The ground-state spin of Mn₁₄ as an elongated hexagonal bipyramid

Sites 1…12 are Mn³⁺ (s = 2); sites 13, 14 are Mn⁴⁺ (s = 3/2). H = Σ J Sᵢ·Sⱼ over 30 bonds (model values, cm⁻¹):
J = 12 on the path 1–2–…–6, the path 7–8–…–12, 1–6, 1–7, 2–8, 3–9, 4–10, 5–11, 6–12, 7–12
J = −10 on 1–13, 2–13, 3–13, 4–13, 5–13, 6–13, 7–14, 8–14, 9–14, 10–14, 11–14, 12–14
Without diagonalizing, which total spin from 0 to 27 has the least energy E(S)? M is the total Sᶻ.

Bounds are rounded outwards (lower ones down, upper ones up). Differences and the percentage come from the printed bounds.

Lieb–Mattis fails on the loop 1–2–13–1, with its 1 antiferromagnetic bond. A best collinear state turns 2, 4, 6, 7, 9, 11 down and frustrates 2–13, 4–13, 6–13, 7–14, 9–14, 11–14, for an energy −1224 + 2×180 = −864 and |M| = 3. Others tie with it at |M| = 0.

S(A) sums the spins on the sites A, and a ⊗ b → c gives the sizes of two spins and of their sum. In a coupled state Sᵢ acts as gᵢS(A) (projection theorem), with g = 1 at first. Joining A to B adds the energy K times the product S(A)·S(B), where K = Σ J gᵢgⱼ over the bonds between them:
  Align S(1,5,12) to 6: g = 1/3.
  Align S(2,7,9) to 6: g = 1/3.
  Align S(3,10) to 4: g = 1/2.
  Align S(4,11) to 4: g = 1/2.
  Align S(13,14) to 3: g = 1/2.
  S(2,7,9) with S₈, 6 ⊗ 2 → 4: product (20 − 42 − 6)/2 = −14, K = 3×12×(1/3) = 12, energy −168; g scales by (42 − 14)/20 = 7/5 and −2/5.
  S(1,5,12) with S₆, 6 ⊗ 2 → 4: product (20 − 42 − 6)/2 = −14, K = 3×12×(1/3) = 12, energy −168; g scales by (42 − 14)/20 = 7/5 and −2/5.
  S(2,7,8,9) with S(4,11), 4 ⊗ 4 → 8: product (72 − 20 − 20)/2 = 16, K = 0, energy 0; g scales by 1/2 and 1/2.
  S(1,5,6,12) with S(3,10), 4 ⊗ 4 → 8: product (72 − 20 − 20)/2 = 16, K = 0, energy 0; g scales by 1/2 and 1/2.
  S(1,3,5,6,10,12) with S(2,4,7,8,9,11), 8 ⊗ 8 → 1: product (2 − 72 − 72)/2 = −71, K = 3×12×(7/30)×(7/30) + 6×12×(7/30)×(1/4) + 3×12×(1/4)×(1/4) = 8.41, energy −597.11; g scales by 1/2 and 1/2.
  S(1…12) with S(13,14), 1 ⊗ 3 → 4: product (20 − 2 − 12)/2 = 3, K = −6×10×(7/60)×(1/2) − 4×10×(1/8)×(1/2) − 2×10×(−1/10)×(1/2) = −5, energy −15.
So min E ≤ −2×168 − 597.11 − 15 = −948.11, with S = 4. A matrix-product state certifies E(0) ≤ −1004.6. Any sector with a lower bound above that is out.

Split H − 72M into solvable pieces and their symmetry images, whose minima add up to a lower bound. M′ is a piece's own M:
  6 S₁·S₂ − 12M′ is least at 2 ⊗ 2 → 1: 6×(−5) − 12×1 = −42 [12 images]
  −10 S₁·S₁₃ is least at 2 ⊗ 3/2 → 7/2: 10×(−3) = −30 [12 images]
  6 S(1,8)·S(2,7) − 24M′ is least at 4 ⊗ 4 → 3: 6×(−14) − 24×3 = −156 [6 images]
Bonds in several pieces get their full J: 2×6 = 12 on 1–2, 1–7 (and bonds equivalent by symmetry). The pieces' fields total 2×24 + 2×12 = 72 on 1…12; 0 on 13, 14. The field missing on single spins costs at most 2×72×(3/2) = 216. The sum is −12×42 − 12×30 − 6×156 − 216 = −2016, so at M = S, E(S) ≥ −2016 + 72S. That reaches −1004.6 at S ≈ 14.05, and excludes S ≥ 15.

A moment bound minimizes ⟨H⟩ requiring only ⟨O†O⟩ ≥ 0 for spin polynomials O of a given degree (at degree 3, scalars and vectors on connected sites), and that S² acts as S(S+1) in the moments used. Optimality adds two facts about a sector's lowest state: ⟨[H, Sᵢ·Sⱼ×Sₖ]⟩ = 0, and ⟨[O, [H, O]]⟩ ≥ 0 for O = Σ c Sᵢ·Sⱼ. Certified bounds on E(S) (costs are for S = 0), with a dash where one wasn't run:
S | multiplets | degree 1 (10 moments, <0.1 s) ≥ | degree 2 (248, 0.2 s) ≥ | + optimality (248, 0.3 s) ≥ | + degree 3 (1884, 5 s) ≥ | trial ≤
0 | 5,333,989 | −1342.9 | −1016.7 | −1014.2 | −1007.4 | −1004.6
1 | 1.5×10⁷ | −1342.4 | −1015.9 | −1013.7 | −1006.9 | −1001.5
2 | 2.4×10⁷ | −1341.2 | −1014.3 | −1012.3 | −1005.7 | −998.0
3 | 3.0×10⁷ | −1339.6 | −1011.8 | −1009.9 | −1003.6 | –
4 | 3.4×10⁷ | −1337.3 | −1008.2 | −1006.2 | −1000.7 | −948.1
5 | 3.5×10⁷ | −1334.5 | −1003.2 | – | – | –
6 | 3.3×10⁷ | −1331.1 | −996.2 | – | – | –
7 | 3.0×10⁷ | −1327.2 | −985.0 | – | – | –
8 | 2.5×10⁷ | −1321.5 | −968.1 | – | – | –
9 | 2.0×10⁷ | −1310.2 | −945.3 | – | – | –
10 | 1.6×10⁷ | −1292.9 | −916.4 | – | – | –
11 | 1.1×10⁷ | −1269.5 | −881.5 | – | – | –
12 | 7,821,256 | −1240.2 | −840.4 | – | – | –
13 | 5,124,156 | −1204.8 | −793.2 | – | – | –
14 | 3,180,686 | −1163.4 | −740.0 | – | – | –
The spins not listed are already excluded.

Degree 1 removes none; degree 2 removes S = 5 to 14; optimality removes none; degree 3 removes S = 3 and 4. E(0) is enclosed to 2.8 cm⁻¹ (0.28% of 1004.6). The bounds don't decide among S = 0, 1 and 2. The trial energy for S = 1 is 3.1 cm⁻¹ above that for 0, and E(1) is enclosed to 5.4.

Uncertified, symmetrized ⟨Sᵢ·Sⱼ⟩ at S = 0 in the last relaxation (trial state in brackets), for one bond of each symmetry class: −4.30 (−4.32) on 1–2, −4.63 (−4.57) on 1–7, 0.46 (0.45) on 1–13.